Inner projections for two charged anyons with statistics parameter 1/3 in a trap

Two anyons in a plane gain the phase exp(iπα), α = 1/3, on exchange, and their wavefunction vanishes at contact. They have H = ½(p₁² + p₂² + r₁² + r₂²) + V in oscillator units, with V = 2/r at distance r. E is the second level with relative angular momentum −2 + α and an unexcited centre of mass.

Bounds are rounded outwards (lower ones down, upper ones up). Gaps come from the printed numbers.

Write the state as f(r) times the free r^(5/3) exp(−r²/4). On f, H = 11/3 + K + V, and means ⟨…⟩ have the weight r^(13/3) exp(−r²/2). Here Krᵏ = k rᵏ − k(k + 10/3) rᵏ⁻², so Kr = −(13/3)/r + r and Kr² = −32/3 + 2r². Its levels are 0, 2, 4, 6, … ⟨Krᵏ⟩ = 0 and ⟨r⟩ = μ = √2 Γ(19/6)/Γ(8/3) ≈ 2.204228 give ⟨r⁻¹⟩ = (3/13)μ, ⟨r²⟩ = 16/3, ⟨r³⟩ = (19/3)μ, ⟨r⁴⟩ = 352/9 and ⟨r⁵⟩ = (475/9)μ.

Schwarz's inequality gives V ≥ |g⟩⟨g|/⟨g²/V⟩ for any g. Choosing g = (K − ε)f makes this weaker repulsion solvable: it lifts as many of K's levels above ε as the quadratic form G = ⟨fg⟩ + ⟨g²/V⟩ has negative directions. Try f = 1 − (3/16)r², with Kf = 2 − (3/8)r² and 1/V = r/2:
⟨f²⟩ = ⟨1 − (3/8)r² + (9/256)r⁴⟩ = 1 − 2 + 11/8 = 3/8
⟨rf²⟩ = ⟨r − (3/8)r³ + (9/256)r⁵⟩ = μ − (19/8)μ + (475/256)μ = (123/256)μ.
So G ≈ 0.52953(ε − 2)² − 0.37500(ε − 2), negative from 2.000 to 2.708. Hence E − 11/3 ≥ 2.708.

At ε = 2.867, one of two levels must be lifted:
f = 1 + 1.34r − 0.704r²
g ≈ −5.80667/r + 4.64233 − 2.50178r + 0.610368r² (used unrounded)
⟨fg⟩ ≈ ⟨−5.8066667/r − 3.1386 + 7.80684r − 6.0102199r² + 2.5791462r³ − 0.42969907r⁴⟩ ≈ −1.73956
⟨g²/V⟩ ≈ ⟨16.858689/r − 26.956482 + 25.302632r − 15.1583r² + 5.9629833r³ − 1.5270065r⁴ + 0.18627455r⁵⟩ ≈ 1.73859.
G ≈ −0.00097 < 0, so E − 11/3 ≥ 2.867. Bazley's projection on 2, 3, 4, 8 and 16 of K's eigenfunctions gives 2.794, 2.858, 2.873, 2.8847 and 2.88717.

Building f from the first n of 1, r, r², …, with Rayleigh–Ritz in the same, encloses E − 11/3. Gaps are relative to V's shift of this level, about 0.888.
n | lower | upper | gap | time
3 | 2.867 | 2.895 | 3.2% | 10 ms
4 | 2.8878291 | 2.8878371 | 0.00090% | 10 ms
6 | 2.8878359511 | 2.8878359533 | 2.5×10⁻⁷% | 20 ms
So 6.5545026177 ≤ E ≤ 6.5545026200.